A ring of 24 squares around 1/4 of a flux quantum

· A B C D · ·
· E F G H I J
K L ○ ○ M N O
P Q R S T U ·
· · V W X · ·

A flux f = 1/4 threads the hole ○, and the lettered unit squares are field-free, with Neumann walls. Bound the lowest eigenvalue λ₁ of the continuum magnetic Laplacian.

Bounds, including those on the difference between two levels, are rounded outwards (lower ones down, upper ones up). Gaps and that difference come from the printed bounds.

For an upper bound, let ψ have constant modulus, and let its phase change only across the strips from the hole to the outside: BF, CG, KL, RV and SW of length 2; MNO of length 3. They add like resistors, to Σ1/length = 17/6, so λ₁ ≤ (π/2)²/(24×17/6) ≤ 0.0363.

From below, split ψ into its means on the squares and a remainder, which costs at least π². That gives 1/λ₁ ≤ 1/a + 1/π², where a is the lowest level of the squares' graph Laplacian, with the phase π/2 on QR. Less 0.0139, that matrix has these Gaussian pivots:

square | neighbours | diagonal | pivot
A | B E | 1.9861 | 1.986
B | A C F | 2.9861 | 2.483
C | B D G | 2.9861 | 2.583
D | C H | 1.9861 | 1.599
E | A F L | 2.9861 | 2.361
F | B E G | 2.9861 | 1.852
G | C F H | 2.9861 | 1.664
H | D G I M | 3.9861 | 2.293
I | H J N | 2.9861 | 2.550
J | I O | 1.9861 | 1.594
K | L P | 1.9861 | 1.986
L | E K Q | 2.9861 | 1.743
M | H N T | 2.9861 | 2.435
N | I M O U | 3.9861 | 2.881
O | J N | 1.9861 | 0.762
P | K Q | 1.9861 | 1.333
Q | L P R | 2.9861 | 1.135
R | Q S V | 2.9861 | 2.105
S | R T W | 2.9861 | 2.511
T | M S U X | 3.9861 | 2.966
U | N T | 1.9861 | 0.728
V | R W | 1.9861 | 1.386
W | S V X | 2.9861 | 1.376
X | T W | 1.9861 | 0.0010

All 24 are positive, so a > 0.0139 and λ₁ ≥ 0.0138. On Crouzeix–Raviart triangles of diameter h:

h | edges | Liu's bound | linear Ritz | gap/Ritz | time
1 | 159 | 0.0151 | 0.0192 | 21% | 20 ms
1/2 | 606 | 0.0162 | 0.0179 | 9.5% | 50 ms
1/4 | 2364 | 0.01672 | 0.01738 | 3.8% | 0.1 s
1/8 | 9336 | 0.01692 | 0.01718 | 1.5% | 0.6 s

Given Liu's bound on a higher level, Lehmann–Goerisch with quartic elements encloses two.

f | graph bound | given | λ₁ | λ₂ | strips' bound
1/12 | 0.00156 | λ₃ ≥ 0.296 | 0.001921 to 0.001922 | 0.2135 to 0.2136 | π²/2448 ≤ 0.00404
1/6 | 0.00625 | λ₃ ≥ 0.329 | 0.007649 to 0.007650 | 0.1829 to 0.1830 | π²/612 ≤ 0.0162
1/4 | 0.0138 | λ₃ ≥ 0.364 | 0.01704 to 0.01705 | 0.1523 to 0.1524 | π²/272 ≤ 0.0363
1/3 | 0.0241 | λ₃ ≥ 0.398 | 0.02978 to 0.02979 | 0.1238 to 0.1240 | π²/153 ≤ 0.0646
5/12 | 0.0360 | λ₃ ≥ 0.427 | 0.04470 to 0.04471 | 0.09940 to 0.09942 | 25π²/2448 ≤ 0.101
1/2 | 0.0436 | λ₃ ≥ 0.44 | 0.05458 to 0.05459 | 0.08630 to 0.08631 | π²/68 ≤ 0.146

At f = 1/2 they avoid crossing by 0.0317 to 0.0318, and the lower quartic state has these probabilities, in percent and uncertified:

   ·  2.5  3.5  4.9  6.0    ·    ·
   ·  1.5  3.0  4.9  6.4  7.6  8.4
<0.1  0.2    ○    ○  6.4  7.4  8.2
<0.1  0.2  1.6  3.7  5.6  6.8    ·
   ·    ·  2.5  3.7  5.0    ·    ·